Sums of squares for the gap of a 4-state chain with a matrix-product ground state

On an infinite chain with the states |0⟩, |1⟩, |2⟩, |3⟩, Ω has amplitudes ⋯A(s₁)A(s₂)⋯, where
A(0) = [[1,1], [−1,−1]]
A(1) = [[1,1], [1,−1]]
A(2) = [[1,0], [1,1]]
A(3) = [[1,−1], [1,0]]
In H = Σhᵢ, each h projects 2 adjacent sites on the kernel of their density matrix in Ω. Bound the bulk gap Δ.

All bounds are rounded outwards (lower ones down, upper ones up). The percentage width comes from the printed bounds, as does the percentage after “at least”, which is rounded down.

The entries of A(s₁)A(s₂) give the 2-site states that occur in Ω:
(1,1): 2|01⟩ + 2|02⟩ + 2|03⟩ + 2|11⟩ + 2|12⟩ + 2|13⟩ + |20⟩ + |21⟩ + |22⟩ + |23⟩ + 2|30⟩
(1,2): |02⟩ − |03⟩ + |12⟩ − |13⟩ + |20⟩ + |21⟩ − |23⟩ + 2|30⟩ + 2|31⟩ − |32⟩ − |33⟩
(2,1): −2|01⟩ − 2|02⟩ − 2|03⟩ + 2|10⟩ + 2|21⟩ + 2|22⟩ + 2|23⟩ + |30⟩ + |31⟩ + |32⟩ + |33⟩
(2,2): −|02⟩ + |03⟩ + 2|10⟩ + 2|11⟩ − |12⟩ − |13⟩ + |22⟩ − |23⟩ + |30⟩ + |31⟩ − |33⟩
They span 4 of 16 dimensions. Products of length 1 span all 2×2 matrices and 2 sites have exactly 4 zero-energy states. So on any longer stretch those differ only by their end indices, and Ω is the infinite chain's only one. The range of h, split into the parts P that it does not mix, is the orthogonal complement, spanned by these vectors:
P₁: |00⟩
P₂: |01⟩ + |10⟩ − |11⟩; |01⟩ − |02⟩ + |21⟩ − |22⟩; |01⟩ − |03⟩ − |21⟩ + |22⟩; |02⟩ − |12⟩ − |20⟩ + |21⟩; |03⟩ − |11⟩ + |31⟩ + |32⟩; |10⟩ + |12⟩ − |20⟩ − |22⟩; |10⟩ + |12⟩ − |30⟩ − |32⟩; |20⟩ − |23⟩ + |32⟩ + |33⟩; |13⟩ − |20⟩ − |23⟩ + |31⟩ + |33⟩; |11⟩ − |13⟩ − |22⟩ + |23⟩ − |32⟩ + |33⟩; |12⟩ − |13⟩ − |20⟩ + |22⟩ − |31⟩ − |32⟩

The transfer map E(X) = ΣA(s)XA(s)ᵀ is [[4,1,1,3], [2,−1,−1,−2], [2,−1,−1,−2], [4,1,1,3]] on X₁₁,X₁₂,X₂₁,X₂₂. From (x + 2)x²(x − 7) = 0 its top eigenvalue is λ = 7, with left eigenvector L = [[40,7], [7,23]] and right R = diag(1, 1). The next in modulus is −2, so the correlation length is 0.798.

One site has density matrix [[98,66,1,−16], [66,126,61,44], [1,61,100,70], [−16,44,70,117]]/441. A single mode Σₓe^(ikx)(Oₓ − ⟨O⟩)Ω is orthogonal to Ω, so Δ is at most its energy f/S, where f and S are the Fourier sums over all x of ⟨O₀†HOₓ⟩ and of the connected Cₓ = ⟨O₀†Oₓ⟩. Cₓ and S come from unrounded values. The 9 best distinct bounds from the |s⟩⟨t|, with k the best multiple of π/2 or π/3 for each O:
O | ⟨O⟩ | C₀, C₁, C₂ | f | k | S | Δ ≤
|0⟩⟨0| | 2/9 | 14/81, −4/81, 8/567 | 682/3213 − (124/3213) cos k | π | 14/45 | 0.807
|0⟩⟨1| | 22/147 | 0.263, −0.0431, 44/3087 | 0.384 − 0.0339 cos k | π | 0.389 | 1.08
|0⟩⟨2| | 1/441 | 0.227, 0.0321, 5/27783 | 0.3053 + 0.06453 cos k | 0 | 0.2912 | 1.28
|1⟩⟨0| | 22/147 | 0.200, −0.0431, 44/3087 | 0.281 − 0.0398 cos k | π | 0.326 | 0.985
|1⟩⟨2| | 61/441 | 0.208, 0.0265, −43/27783 | 0.279 + 0.0319 cos k | 0 | 0.258 | 1.21
|1⟩⟨3| | 44/441 | 0.255, −0.0456, 0.00920 | 0.2957 − 0.04224 cos k | π | 0.3723 | 0.908
|2⟩⟨0| | 1/441 | 0.222, 0.0321, 5/27783 | 0.290 + 0.0358 cos k | 0 | 0.287 | 1.14
|3⟩⟨1| | 44/441 | 0.276, −0.0456, 0.00920 | 0.34556 − 0.034537 cos k | π | 0.39271 | 0.968
|3⟩⟨3| | 13/49 | 468/2401, −0.0380, 0 | 0.2317 − 0.03120 cos k | π | 0.2709 | 0.971
Optimizing a plane wave of one tensor B that replaces the A's on 1, 2, 3, 4 sites (12, 48, 192, 768 parameters, 3 s) gives Δ ≤ 0.20042, 0.200206, 0.200206, 0.200206 at k = π.

Lower bounds. Let εₘ be the least nonzero level of m consecutive terms with open ends. Terms more than 1 apart commute, so their products are ≥ 0, and ‖h‖ ≤ 1. Squaring the block and adding its translates, as Knabe did, then gives Δ ≥ (mεₘ − 1)/(m − 1), which no length below makes positive. More flexibly, a semidefinite program makes Σᵢⱼhᵢhⱼ/(m − |i − j|) − γΣhᵢ/m + Y⊗1 − 1⊗Y ≥ 0 on the block, where Y acts on the excited states of m − 1 terms, within each class of strings that they connect. Over all translates Y cancels and only distant products are missing, so H² ≥ γH and Δ ≥ γ.
m | largest matrix | εₘ ≥ | unknowns in Y | γ | seconds
2 | 63 | 0.3367 | 67 | 0.1977 | 0.06
3 | 255 | 0.2702 | 1771 | 0.200148 | 4

What mattered at m = 3. Each version of that inequality is limited by a worst block state (uncertified), whose products at distance 0, 1, … add up to about the best γ, in units of its energy. With Y = 0 it has 29, 50, 21% of its energy on successive terms, whereas Y forces equal shares.
version | % of its energy in the leading parts of h | products by distance | γ
Y = 0 | P₂: 95, P₁: 5 | 1.000, −1.095, 0.001 | none
no products beyond distance 1 | P₂: 95, P₁: 5 | 1.000, −0.802 | 0.1981
full | P₂: 96, P₁: 4 | 1.000, −0.801, 0.001 | 0.200148
The best trial state puts 4, 96% of its energy in P₁, P₂.

So 0.200148 ≤ Δ ≤ 0.200206, a width of 0.029% of the upper bound. The level ε₃ exceeds Δ by at least 34%. A ring of 7 sites has gap 0.220 (uncertified), but these bounds are for the infinite chain.